A moment hierarchy for spins 2 on a 2×5 grid

All 10 sites have spin s = 2. H = Σ J Sᵢ·Sⱼ over 13 bonds:
J = 3 on 1–2, 2–7, 3–8, 4–5, 4–9, 6–7, 9–10
J = 2 on 1–6, 2–3, 3–4, 5–10, 7–8, 8–9
It has 9,765,625 states and 4 site symmetries. Enclose its ground-state energy E₀.

Bounds are rounded outwards (lower ones down, upper ones up). Gaps and percentages come from the printed bounds.

Luttinger–Tisza. As a matrix, J + diag(μ) ⪰ 0 for μ = 5 on {1,5,6,10}, 8 on {2,4,7,9} and 7 on {3,8}. Then H + ½Σ μSᵢ² is a sum of squares, and E₀ ≥ −½Σ μ s(s+1) = −½(4×5×6 + 4×8×6 + 2×7×6) ≥ −198.00. With s² instead, unentangled states have ⟨H⟩ ≥ −132.00.

Or split H into solvable pieces and their symmetry images, and add up the minima. S(A) sums the spins on the sites A:
  2 S(1,7)·S(2,6) ≥ −2×4×(4 + 1) = −40; likewise S(4,10)·S(5,9)
  1.5 S₃·S(2,4,8) ≥ −1.5×2×(6 + 1) = −21; likewise S₈·S(3,7,9)
  0.5 S₂·S(1,3) ≥ −0.5×2×(4 + 1) = −5; likewise S₄·S(3,5), S₇·S(6,8) and S₉·S(8,10)
  0.5 S₂·S(1,7) ≥ −0.5×2×(4 + 1) = −5; likewise S₄·S(5,9), S₇·S(2,6) and S₉·S(4,10)
Pairs in several pieces get their full J: 2 + 2×0.5 = 3 on 1–2, 2–7; 1.5 + 0.5 = 2 on 2–3; 2×1.5 = 3 on 3–8 (and pairs equivalent by symmetry). So E₀ ≥ −2×40 − 2×21 − 4×5 − 4×5 = −162. Luttinger–Tisza's optimum would make 2 S(1,7)·S(2,6) ≈ −48.0, below its minimum.

From above, couple spins of sizes a and b to c (a ⊗ b → c), step by step. In a coupled state Sᵢ acts as gᵢS(A) (projection theorem), with g = 1 at first. Joining A to B adds the energy K times the product S(A)·S(B), where K = Σ J gᵢgⱼ over the bonds between them:
  Align S(1,7) to 4: g = 1/2.
  Align S(2,6,8) to 6: g = 1/3.
  Align S(3,5,9) to 6: g = 1/3.
  Align S(4,10) to 4: g = 1/2.
  S(3,5,9) with S(4,10), 6 ⊗ 4 → 2: product (6 − 42 − 20)/2 = −28, K = 2×2×(1/3)×(1/2) + 3×3×(1/3)×(1/2) = 13/6, energy −182/3; g scales by (42 − 28)/6 = 7/3 and −4/3.
  S(1,7) with S(3,4,5,9,10), 4 ⊗ 2 → 6: product (42 − 20 − 6)/2 = 8, K = 0, energy 0; g scales by (20 + 8)/42 = 2/3 and 1/3.
  S(1,3,4,5,7,9,10) with S(2,6,8), 6 ⊗ 6 → 0: product (0 − 42 − 42)/2 = −42, K = 3×3×(1/3)×(1/3) + 2×2×(1/3)×(1/3) + 2×2×(7/27)×(1/3) + 3×(7/27)×(1/3) = 166/81, energy −2324/27.
So E₀ ≤ −182/3 − 2324/27 = −3962/27, with S = 0.

Matrix-product states of spin 0 keeping 10 and 30 multiplets (0.4 s) certify E₀ ≤ −153.428 and −153.433. From below, minimize ⟨H⟩ over moments that obey ⟨O†O⟩ ≥ 0 for O in a growing span of operators, and two commutator conditions that any ground state meets. Quadratics are Sᵢ·Sⱼ, Sᵢ×Sⱼ and the symmetric traceless tensors SᵢᵃSⱼᵇ (also with i = j). Gaps are relative to the best trial energy, −153.433:
  the identity and the 10 spins, which is Luttinger–Tisza with the best μ (15 moments, <0.1 s): E₀ ≥ −198.00, gap 29%
  + quadratics on the 13 bonds (116 moments, <0.1 s): E₀ ≥ −154.55, gap 0.73%
  + quadratics on 27 pairs within distance 2 (239 moments, <0.1 s): E₀ ≥ −153.89, gap 0.30%
  + quadratics on all 45 pairs (300 moments, 0.2 s): E₀ ≥ −153.75, gap 0.21%
  + ⟨[H, Sᵢ·Sⱼ×Sₖ]⟩ = 0 (300 moments, 0.1 s): E₀ ≥ −153.68, gap 0.16%
  + ⟨[O†, [H, O]]⟩ ≥ 0 (300 moments, 0.7 s): E₀ ≥ −153.62, gap 0.12%
  + Sᵢ(Sⱼ·Sₖ) and Sᵢ·Sⱼ×Sₖ on connected sites (1096 moments, 1 s): E₀ ≥ −153.449, gap 0.010%
So −15.3449 ≤ E₀/10 ≤ −15.3433. Entanglement gains at least −132 + 153.433 = 21.433, and the enclosure's width, 0.016, is 0.075% of that.

The quadratics gain 44.25 in reaching −153.75. That bound falls to −156.76 (7% of the gain lost) without Sᵢ·Sⱼ, falls to −181.03 (62% of the gain lost) without Sᵢ×Sⱼ and barely changes without the tensors.

Uncertified mean ⟨Sᵢ·Sⱼ⟩ in the last relaxation (trial state in brackets), for 29 of the 45 pairs:
  distance 1: −4.87 (−4.86) on 4 pairs like 1–2, −4.88 (−4.88) on 2 pairs like 1–6, −4.17 (−4.17) on 4 pairs like 2–3, −4.58 (−4.58) on 2 pairs like 2–7, −4.89 (−4.89) on 3–8
  distance 2: 3.56 (3.56) on 4 pairs like 1–3, 3.96 (3.96) on 4 pairs like 1–7
  distance 3: −3.10 (−3.10) on 4 pairs like 1–4
  distance 4: 2.97 (2.98) on 2 pairs like 1–5
  distance 5: −3.05 (−3.06) on 2 pairs like 1–10
The pieces' gap of 5.6% arises as the trial state's unrounded correlations give 2 S(1,7)·S(2,6) ≈ −38.4 against −40, 1.5 S₃·S(2,4,8) ≈ −19.9 against −21, 0.5 S₂·S(1,3) ≈ −4.52 against −5 and 0.5 S₂·S(1,7) ≈ −4.72 against −5.

With ⟨H⟩ at most the trial energy, quadratics and commutators certify that in any ground state ⟨Sᵢ·Sⱼ⟩, averaged over the 4 pairs like 2–3, is in [−4.22, −4.1], below the unentangled limit −4. Likewise S(S+1) ≤ 0.4, so the total spin is 0. As no loop is frustrated, Lieb–Mattis agrees.